A conformal image of the disc, of degree 7

The region is the image of |z| < 1 under f = z + z²/2 + z³/3 + z⁴/4 + z⁵/5 + z⁶/24 + z⁷/28. Bound the lowest eigenvalue λ of the continuum −∇² with a hard wall.

Bounds are rounded outwards (lower ones down, upper ones up). Gaps and percentages come from the printed bounds.

Here f′ = 1 + z + z² + z³ + z⁴ + z⁵/4 + z⁶/4. As (1 − z)f′ = 1 − 3z⁵/4 − z⁷/4 has a positive real part, f is close-to-convex and so one-to-one (Kaplan). Pulled back to the disc, with z = r exp(iθ), the problem is −∇²ψ = λ|f′|²ψ. The area is π(1 + 1/2 + 1/3 + 1/4 + 1/5 + 1/96 + 1/112) ≤ 2.30268π, so with j = 2.4048255…, Faber–Krahn gives λ ≥ j²/2.30268 ≥ 2.511. The trial state 1 − r² gives λ ≤ 1/(1/6 + 1/24 + 1/60 + 1/120 + 1/210 + 1/5376 + 1/8064) ≤ 4.195. The torsion function solves −∇²w₁ = |f′|² term by term:

source | term of w₁ | ∫source×w₁/π
1 | (1 − r²)/4 | 107/512
r² | (1 − r⁴)/16 | 0.07469
r⁴ | (1 − r⁶)/36 | 0.03903
r⁶ | (1 − r⁸)/64 | 0.02414
r⁸ | (1 − r¹⁰)/100 | 0.01646
r¹⁰/16 | (1 − r¹²)/2304 | 0.00075
r¹²/16 | (1 − r¹⁴)/3136 | 0.00057
2r × cos θ | (r − r³)/4 × cos θ | 305/3584
2r³ × cos θ | (r − r⁵)/12 × cos θ | 0.04468
2r⁵ × cos θ | (r − r⁷)/24 × cos θ | 0.02772
2r⁷ × cos θ | (r − r⁹)/40 × cos θ | 0.01894
r⁹/2 × cos θ | (r − r¹¹)/240 × cos θ | 0.00345
r¹¹/8 × cos θ | (r − r¹³)/1344 × cos θ | 0.00066
2r² × cos 2θ | (r² − r⁴)/6 × cos 2θ | 17/576
2r⁴ × cos 2θ | (r² − r⁶)/16 × cos 2θ | 0.01826
2r⁶ × cos 2θ | (r² − r⁸)/30 × cos 2θ | 0.01245
r⁸/2 × cos 2θ | (r² − r¹⁰)/192 × cos 2θ | 0.00226
r¹⁰/2 × cos 2θ | (r² − r¹²)/280 × cos 2θ | 0.00172
2r³ × cos 3θ | (r³ − r⁵)/8 × cos 3θ | 3/256
2r⁵ × cos 3θ | (r³ − r⁷)/20 × cos 3θ | 0.00794
r⁷/2 × cos 3θ | (r³ − r⁹)/144 × cos 3θ | 0.00144
r⁹/2 × cos 3θ | (r³ − r¹¹)/224 × cos 3θ | 0.00109
2r⁴ × cos 4θ | (r⁴ − r⁶)/10 × cos 4θ | 7/1600
r⁶/2 × cos 4θ | (r⁴ − r⁸)/96 × cos 4θ | 0.00079
r⁸/2 × cos 4θ | (r⁴ − r¹⁰)/168 × cos 4θ | 0.00059
r⁵/2 × cos 5θ | (r⁵ − r⁷)/48 × cos 5θ | 1/4608
r⁷/2 × cos 5θ | (r⁵ − r⁹)/112 × cos 5θ | 0.00016
r⁶/2 × cos 6θ | (r⁶ − r⁸)/56 × cos 6θ | 0.00008

The last column adds up to m₁ ≤ 0.63778. The disc with the same torsional rigidity πm₁ has a lower level (Kohler-Jobin), so λ ≥ j²/√(8m₁) ≥ 2.5602. Iterate −∇²wₙ₊₁ = |f′|²wₙ exactly, with mₙ = ∫|f′|²wₙ/π and m₀ = area/π. Then wₙ has the energy m₂ₙ₋₁/m₂ₙ, an upper bound, and the variance m₂ₙ₋₂/m₂ₙ − (m₂ₙ₋₁/m₂ₙ)². From below, Payne–Rayner's (∫ψ)² ≥ (4π/λ)∫ψ² gives λ²ⁿ⁺¹ ≥ 4/m₂ₙ, and Temple can use λ₂ ≥ 5.02, twice Faber–Krahn's bound (Krahn–Szegő).

n | m₂ₙ₋₁ | m₂ₙ | variance | Payne–Rayner | Temple | upper | Temple's gap/upper | time so far
1 | 0.63777118 | 0.23802064 | 2.495 | 2.5614 | 1.613 | 2.680 | 40% | 5 ms
2 | 0.091748417 | 0.035552811 | 0.035 | 2.5718 | 2.566 | 2.581 | 0.58% | 30 ms
3 | 0.013790085 | 0.0053498199 | 0.00121 | 2.5735 | 2.57717 | 2.577673 | 0.020% | 0.1 s

The best mixtures of the first two, three and four iterates put λ in [2.5711, 2.5781], [2.577542, 2.577562] and [2.577560, 2.577561]. Against the last upper bound, Faber–Krahn is 2.6% too low, and Kohler-Jobin 0.67%.